Handy–Bessis bounds for the potential −0.5/r − 4r² + 0.5r³ + 0.1r⁴ (three dimensions, ℓ = 0)

A particle in three dimensions has H = p² + V(r), with V = −0.5/r − 4r² + 0.5r³ + 0.1r⁴ and ħ = 2m = 1. Its angular momentum is ℓ = 0. Bound the lowest level of this sector, E₀.

Bounds, including derived ones, are rounded outwards (lower ones down, upper ones up). Widths and widening factors come from the printed numbers.

The reduced radial function u obeys −u″ + Uu = Eu, with U = V, and vanishes at the origin like r. The lowest state has no node, so μₜ = ∫rᵗ Gu dr, with G = r, are the moments of a positive measure. For a test function Gh, (H − E)Gh = GR with
  R = −h″ − 2r⁻¹h′ + (0.1r⁴ + 0.5r³ − 4r² − 0.5r⁻¹ − E)h.
At E = E₀, ∫GRu dr = 0. Taking h = rᵗ gives
  0.1μₜ₊₄ + 0.5μₜ₊₃ − 4μₜ₊₂ − Eμₜ − 0.5μₜ₋₁ − t(t + 1)μₜ₋₂ = 0
With μ₀ = 1, in terms of E, μ₁, μ₋₁, μ₂ and μ₃,
  μ₄ = 10E + 5μ₋₁ + 40μ₂ − 5μ₃
  μ₅ = 5 − 50E + 10Eμ₁ − 5μ₋₁ − 200μ₂ + 65μ₃
  μ₆ = 35 + 650E + 5μ₁ − 50Eμ₁ + 225μ₋₁ + 2600μ₂ + 10Eμ₂ − 525μ₃
  μ₇ = 25 − 5250E + 95μ₁ + 650Eμ₁ − 1325μ₋₁ − 20995μ₂ − 50Eμ₂ + 5225μ₃ + 10Eμ₃

Their Hankel matrix must be positive, also when weighted by r⁻¹. For instance,
  μ₂μ₄ − μ₃² = 10Eμ₂ + 40μ₂² − 5μ₂μ₃ + 5μ₂μ₋₁ − μ₃² ≥ 0
  μ₃μ₅ − μ₄² = −100E² − 800Eμ₂ + 5μ₃ + 50Eμ₃ − 100Eμ₋₁ + 10Eμ₁μ₃ − 1600μ₂² + 200μ₂μ₃ − 400μ₂μ₋₁ + 40μ₃² + 45μ₃μ₋₁ − 25μ₋₁² ≥ 0
Where that fails, some h has R > 0, which the integral above forbids at E₀. At E = −13.3,
  h = r⁴ − 11r³ + 41r² − 60r + 34.4
  h′ = 4r³ − 33r² + 82r − 60
  h″ = 12r² − 66r + 82
  R = 0.1r⁸ − 0.6r⁷ − 5.4r⁶ + 58.5r⁵ − 177.26r⁴ + 110.4r³ + 393.2r² − 686.5r + 241.52 + 102.8r⁻¹
R is positive for r > 0, with minimum 0.43 at r ≈ 2.92. As h > 0 too, the local energy E + R/h exceeds E, and E₀ > −13.3 (Barta).
At E = −11.4,
  h = r⁶ − 16r⁵ + 100r⁴ − 307.6r³ + 488r² − 391r + 131.2
  h′ = 6r⁵ − 80r⁴ + 400r³ − 922.8r² + 976r − 391
  h″ = 30r⁴ − 320r³ + 1200r² − 1845.6r + 976
  R = 0.1r¹⁰ − 1.1r⁹ − 2r⁸ + 83.24r⁷ − 493.6r⁶ + 1252.4r⁵ − 1028.38r⁴ − 1447.04r³ + 3192.2r² − 1010.2r − 1236.82 + 716.4r⁻¹
R is positive for r > 0, with minimum 0.28 at r ≈ 3.59. Here h changes sign at r ≈ 1.55 and 3.94. Kept only where h < 0, so that hR < 0, the test function is a trial state of energy below E, so E₀ < −11.4.
The table has the best bounds found as more moments are used, each with an exactly checked h. Diagonalization guides the search for E. The interval's width is relative to the first excitation energy in this sector, E₁ − E₀ ≈ 4.46.

moments up to | matrix size | E₀ | width | seconds
r⁴ | 3 | none | — | 0.01
r⁶ | 4 | ≥ −14.4 | — | 0.03
r⁸ | 5 | [−13.1, −5.7] | 1.7 | 0.04
r¹⁰ | 6 | [−13.0, −11.6] | 0.31 | 0.04
r¹² | 7 | [−12.39, −11.7] | 0.15 | 0.06
r¹⁴ | 8 | [−12.39, −12.16] | 0.052 | 0.08
r¹⁶ | 9 | [−12.253, −12.16] | 0.021 | 0.08
r²⁰ | 11 | [−12.2326, −12.223] | 0.0022 | 0.1
r²⁴ | 13 | [−12.23020, −12.22945] | 1.7×10⁻⁴ | 0.2
r²⁸ | 15 | [−12.229961, −12.229903] | 1.3×10⁻⁵ | 0.3
r³² | 17 | [−12.2299412, −12.2299370] | 9.4×10⁻⁷ | 0.4
r⁴⁰ | 21 | [−12.22993960, −12.22993957] | 6.7×10⁻⁹ | 0.8

With moments up to r¹⁴: leaving out the matrix weighted by r⁻¹ widens the interval to [−12.62, −11.2], by a factor of 6.2. Any positive factor may multiply both the measure and the test function, which changes the recursion. With moments up to r¹⁴, and factors scaled to the diagonalized state's size:

factor | E₀ | width
exp(−0.2r) | [−12.36, −12.14] | 0.049
exp(−0.5r) | [−12.34, −12.07] | 0.061
exp(−1.3r) | [−12.38, −12.06] | 0.072
exp(−0.04r²) | [−12.34, −12.15] | 0.043
exp(−0.1r²) | [−12.29, −12.12] | 0.038
exp(−0.2r²) | [−12.274, −12.17] | 0.023

With the factor exp(−0.2r²),
  R = −h″ + (0.8r − 2r⁻¹)h′ + (0.1r⁴ + 0.5r³ − 4.16r² + 1.2 − 0.5r⁻¹ − E)h
  0.1μₜ₊₄ + 0.5μₜ₊₃ − 4.16μₜ₊₂ + [0.4(2t + 3) − E]μₜ − 0.5μₜ₋₁ − t(t + 1)μₜ₋₂ = 0
At E = −12.5,
  h = r⁶ − 14r⁵ + 77r⁴ − 215r³ + 330.5r² − 269.4r + 94
  h′ = 6r⁵ − 70r⁴ + 308r³ − 645r² + 661r − 269.4
  h″ = 30r⁴ − 280r³ + 924r² − 1290r + 661
  R = 0.1r¹⁰ − 0.9r⁹ − 3.46r⁸ + 75.24r⁷ − 376.27r⁶ + 784.41r⁵ − 233.88r⁴ − 1912.296r³ + 3233.11r² − 1491.55r − 560.5 + 491.8r⁻¹
R is positive for r > 0, with minimum 0.29 at r ≈ 3.03. Also h > 0, so E₀ > −12.5.
At E = −12.1,
  h = r⁸ − 20r⁷ + 166r⁶ − 746r⁵ + 1995.5r⁴ − 3288r³ + 3286r² − 1851r + 465
  h′ = 8r⁷ − 140r⁶ + 996r⁵ − 3730r⁴ + 7982r³ − 9864r² + 6572r − 1851
  h″ = 56r⁶ − 840r⁵ + 4980r⁴ − 14920r³ + 23946r² − 19728r + 6572
  R = 0.1r¹² − 1.5r¹¹ + 2.44r¹⁰ + 91.6r⁹ − 844.31r⁸ + 3393.81r⁷ − 6674.08r⁶ + 3267.18r⁵ + 11777.99r⁴ − 22306.69r³ + 8761r² + 11713.9r − 12606 + 3469.5r⁻¹
R is positive for r > 0, with minimum 0.73 at r ≈ 2.57. Here h changes sign at r ≈ 1.38 and 4.54, so E₀ < −12.1.

moments up to | E₀ with this factor | width | seconds
r⁴ | none | — | 0.02
r⁶ | [−13.6, −4.4] | 2.1 | 0.05
r⁸ | [−13.4, −10.9] | 0.56 | 0.05
r¹⁰ | [−12.45, −11.2] | 0.28 | 0.06
r¹² | [−12.44, −12.12] | 0.072 | 0.07
r¹⁴ | [−12.274, −12.17] | 0.023 | 0.08
r¹⁶ | [−12.245, −12.212] | 0.0074 | 0.1
r²⁰ | [−12.2307, −12.2280] | 6.1×10⁻⁴ | 0.2
r²⁴ | [−12.229973, −12.22980] | 3.9×10⁻⁵ | 0.2
r²⁸ | [−12.2299421, −12.229932] | 2.3×10⁻⁶ | 0.3
r³² | [−12.22993979, −12.22993932] | 1.1×10⁻⁷ | 0.4

Together, these bounds put E₀ in [−12.22993960, −12.22993957]. E₀ is concave in the coefficient of r⁴ in V, with slope ⟨r⁴⟩. The same method gives E₀ ≥ −12.3893004 at 0.098 and E₀ ≥ −12.0744752 at 0.102. The chords to E₀ ≤ −12.22993957 at 0.1 put ⟨r⁴⟩ in [77.7, 79.7], and diagonalization gives 78.7.

Let E* be the lowest level for ℓ = 1. With test functions r² exp(−0.2r²) h,
  R = −h″ + (0.8r − 4r⁻¹)h′ + (0.1r⁴ + 0.5r³ − 4.16r² + 2 − 0.5r⁻¹ − E)h
  0.1μₜ₊₄ + 0.5μₜ₊₃ − 4.16μₜ₊₂ + [0.4(2t + 5) − E]μₜ − 0.5μₜ₋₁ − t(t + 3)μₜ₋₂ = 0
  μ₄ = −20 + 10E + 5μ₋₁ + 41.6μ₂ − 5μ₃
  μ₅ = 105 − 50E − 28μ₁ + 10Eμ₁ + 15μ₋₁ − 208μ₂ + 66.6μ₃
  μ₆ = −1257 + 666E + 145μ₁ − 50Eμ₁ + 133μ₋₁ + 2734.56μ₂ + 10Eμ₂ − 541μ₃
At E = −12.3,
  h = r⁶ − 12r⁵ + 53r⁴ − 110r³ + 125r² − 87r + 41
  h′ = 6r⁵ − 60r⁴ + 212r³ − 330r² + 250r − 87
  h″ = 30r⁴ − 240r³ + 636r² − 660r + 250
  R = 0.1r¹⁰ − 0.7r⁹ − 4.86r⁸ + 65.42r⁷ − 243.88r⁶ + 291.3r⁵ + 320.1r⁴ − 1001.08r³ + 387.94r² + 603.8r − 620.2 + 327.5r⁻¹
R is positive for r > 0, with minimum 1.8 at r ≈ 3.06. Also h > 0, so E* > −12.3.
At E = −11.2,
  h = r⁶ − 20r⁵ + 157r⁴ − 600r³ + 1169r² − 1140r + 448
  h′ = 6r⁵ − 100r⁴ + 628r³ − 1800r² + 2338r − 1140
  h″ = 30r⁴ − 400r³ + 1884r² − 3600r + 2338
  R = 0.1r¹⁰ − 1.5r⁹ + 1.54r⁸ + 101.7r⁷ − 818.22r⁶ + 2622r⁵ − 2857.44r⁴ − 3672.1r³ + 11341.52r² − 5744.5r − 5206.4 + 4336r⁻¹
R is positive for r > 0, with minimum 1.0 at r ≈ 2.38. Here h changes sign at r ≈ 1.40 and 4.00, so E* < −11.2.
Moments up to r³² put E* in [−11.96550197, −11.96550173], and E* − E₀ in [0.26443760, 0.26443787].